Moment hierarchy for a compass–Heisenberg-type model on the bilayer kagome lattice, K = (−1, −1, −1), J = 0.3

Spins 1/2 with Pauli matrices σ = (X, Y, Z) sit on the infinite bilayer kagome lattice. Its 2D cell has six sites (A1 to A6), and A2(0,−1) is A2 shifted by (0,−1) cells. Each cell's 15 bonds form three symmetry classes:
class 1, K₁ = −1: x-bonds A1–A2(0,−1), A1–A3(1,−1), A2–A3(1,0), A4–A5, A4–A6, A5–A6 (in a layer, making triangles)
class 2, K₂ = −1: y-bonds A1–A2, A1–A3, A2–A3, A4–A5(0,−1), A4–A6(1,−1), A5–A6(1,0) (in a layer, making triangles)
class 3, K₃ = −1: y-bonds A1–A4, A2–A5, A3–A6 (rungs, making dimers)
H = Σ K σᵞᵢσᵞⱼ + J Σ σᵢ·σⱼ counts each bond once, with J = 0.3. Here γ is the bond's own axis. Bound the ground-state energy per site, e.

Bounds and proved ranges are rounded outwards (lower ends down, upper ends up). Gaps and percentages come from the printed numbers.

Let k₁, k₂, k₃ be the means of ⟨σᵞσᵞ⟩ over each class and c₁, c₂, c₃ those of ⟨σ·σ⟩ over each class. Then e = −k₁ − k₂ − 0.5 k₃ + 0.3 c₁ + 0.3 c₂ + 0.15 c₃. One bond is diagonal in Bell states, with levels 0.1, 1.3, −0.7, −0.7. Term by term, e ≥ −(5/2) × 0.7 = −1.7500.

Any state bounds e from above. These repeat a unit along the given cell vectors, perhaps with commuting or disjoint gates on top, so that interval arithmetic can evaluate them on the infinite lattice.
optimized unit | repeated by | e ≤
twelve unentangled spins | (1,0) (1,−2) | −0.9166
twelve spins with 30 commuting gates exp(−iθSᶻSᶻ), one a bond, in local axes | (1,0) (1,−2) | −0.9917
one 12-site cluster | (1,0) (1,−2) | −0.9613
two 12-site clusters joined by four 4-site gates | (2,−2) (1,1) | −0.9946

The matrix ⟨P†Q⟩ over any list of operators is positive semidefinite in every state. A ground state averaged over symmetries keeps its energy, so entries can be equated under translations and 12 point operations, and many vanish or coincide by spin symmetries and time reversal. Optimizing over the remaining entries, or moments, is a semidefinite program, whose dual certificate is verified in interval arithmetic. The list is centred on A1, with 1 included, and reach is the sum of an operator's sites' distances from the centre, in bonds. For example, with A1, A2(0,−1), A2, A4 as sites 0 to 3, the matrix's real part includes
P \ Q | X₀ | X₁ | X₂ | iZ₀Y₂ | iZ₀Y₃
X₀ | 1 | k₁ | ⟨X₀X₂⟩ | k₂ | k₃
X₁ | k₁ | 1 | ⟨X₁X₂⟩ | 0 | 0
X₂ | ⟨X₀X₂⟩ | ⟨X₁X₂⟩ | 1 | −⟨Z₀Z₂⟩ | 0
iZ₀Y₂ | k₂ | 0 | −⟨Z₀Z₂⟩ | 1 | ⟨Y₂Y₃⟩
iZ₀Y₃ | k₃ | 0 | 0 | ⟨Y₂Y₃⟩ | 1

rung | operators added (how many) | moments | e ≥ | relative gap to −0.9946 | seconds
1 | X, Y, Z to reach 1 (18); H's own bond strings to reach 1 (15) | 18 | −1.1336 | 14% | <0.1
2 | X, Y, Z to reach 2 (54); H's own bond strings to reach 2 (21) | 117 | −1.1331 | 14% | <0.1
3 | other Pauli strings on bonds to reach 2 (42) | 159 | −1.0876 | 9.4% | <0.1
4 | products of spins two steps apart to reach 2 (180) | 1155 | −1.0786 | 8.4% | 0.8
5 | three-spin products to reach 2 (270) | 1155 | −1.0622 | 6.8% | 0.8
6 | H's own bond strings to reach 4 (87); other Pauli strings on bonds to reach 4 (174); products of spins two steps apart to reach 3 (288); three-spin products to reach 3 (702) | 6303 | −1.0271 | 3.3% | 78
Three-spin products live on connected triples.

Starting from rung 5's −1.0622, each group of operators is either dropped or extended by one shell, and the extensions' gains were used to choose rung 6:
operators | e ≥ if dropped | next reach (how many) | moments | e ≥ if extended
X, Y, Z | −1.0622 | not run | – | –
H's own bond strings | −1.0622 | 3 (69) | 1980 | −1.0550
other Pauli strings on bonds | −1.0622 | 3 (138) | 2241 | −1.0477
products of spins two steps apart | −1.0672 | 3 (288) | 2571 | −1.0550
three-spin products | −1.0786 | 3 (702) | 3006 | −1.0312
Dropping three-spin products costs most, 0.0164 or 24% of that rung's gap. Of the extensions that were run, that of three-spin products gains most, 0.031 or 46% of that rung's gap. Adding other Pauli strings on bonds gained 0.0455 at first, but none of that is lost by dropping them now.

Rung 6 raises the −1.7500 found by hand to −1.0271, with a separate certificate that isn't printed. So −1.0271 ≤ e ≤ −0.9946, which is 0.0780 to 0.1105 below the unentangled state's −0.9166. Minimizing and maximizing a mean under rung 5 and e ≤ −0.9946 bounds it too.
symmetry-averaged mean | rung 6, uncertified | best trial state | proved range
k₁ | 0.491 | 0.248 | 0.132 to 0.902
k₂ | 0.681 | 0.888 | 0.216 to 0.963
k₃ | 0.271 | 0.289 | not run
c₁ | 0.327 | −0.015 | not run
c₂ | 0.563 | 0.880 | not run
c₃ | 0.093 | 0.179 | −0.497 to 0.695

At other values of J, rung 5 and a state with commuting gates, its repeating unit and angles chosen afresh for each row, give these bounds, beside some of the rung's uncertified means:
J | e ≥ | e ≤ | relative gap | c₁ | c₂ | c₃
−0.3 | −2.3312 | −2.3232 | 0.34% | 1.00 | 0.96 | 0.95
−0.1 | −1.8481 | −1.8388 | 0.51% | 1.00 | 0.93 | 0.93
0.1 | −1.3816 | −1.3627 | 1.4% | 0.99 | 0.82 | 0.82
0.5 | −0.9042 | −0.8038 | 12% | 0.30 | 0.30 | −0.32
0.7 | −1.0918 | −0.9683 | 13% | −0.56 | −0.55 | −1.93
1.1 | −2.0517 | −1.7120 | 20% | −0.79 | −0.76 | −1.92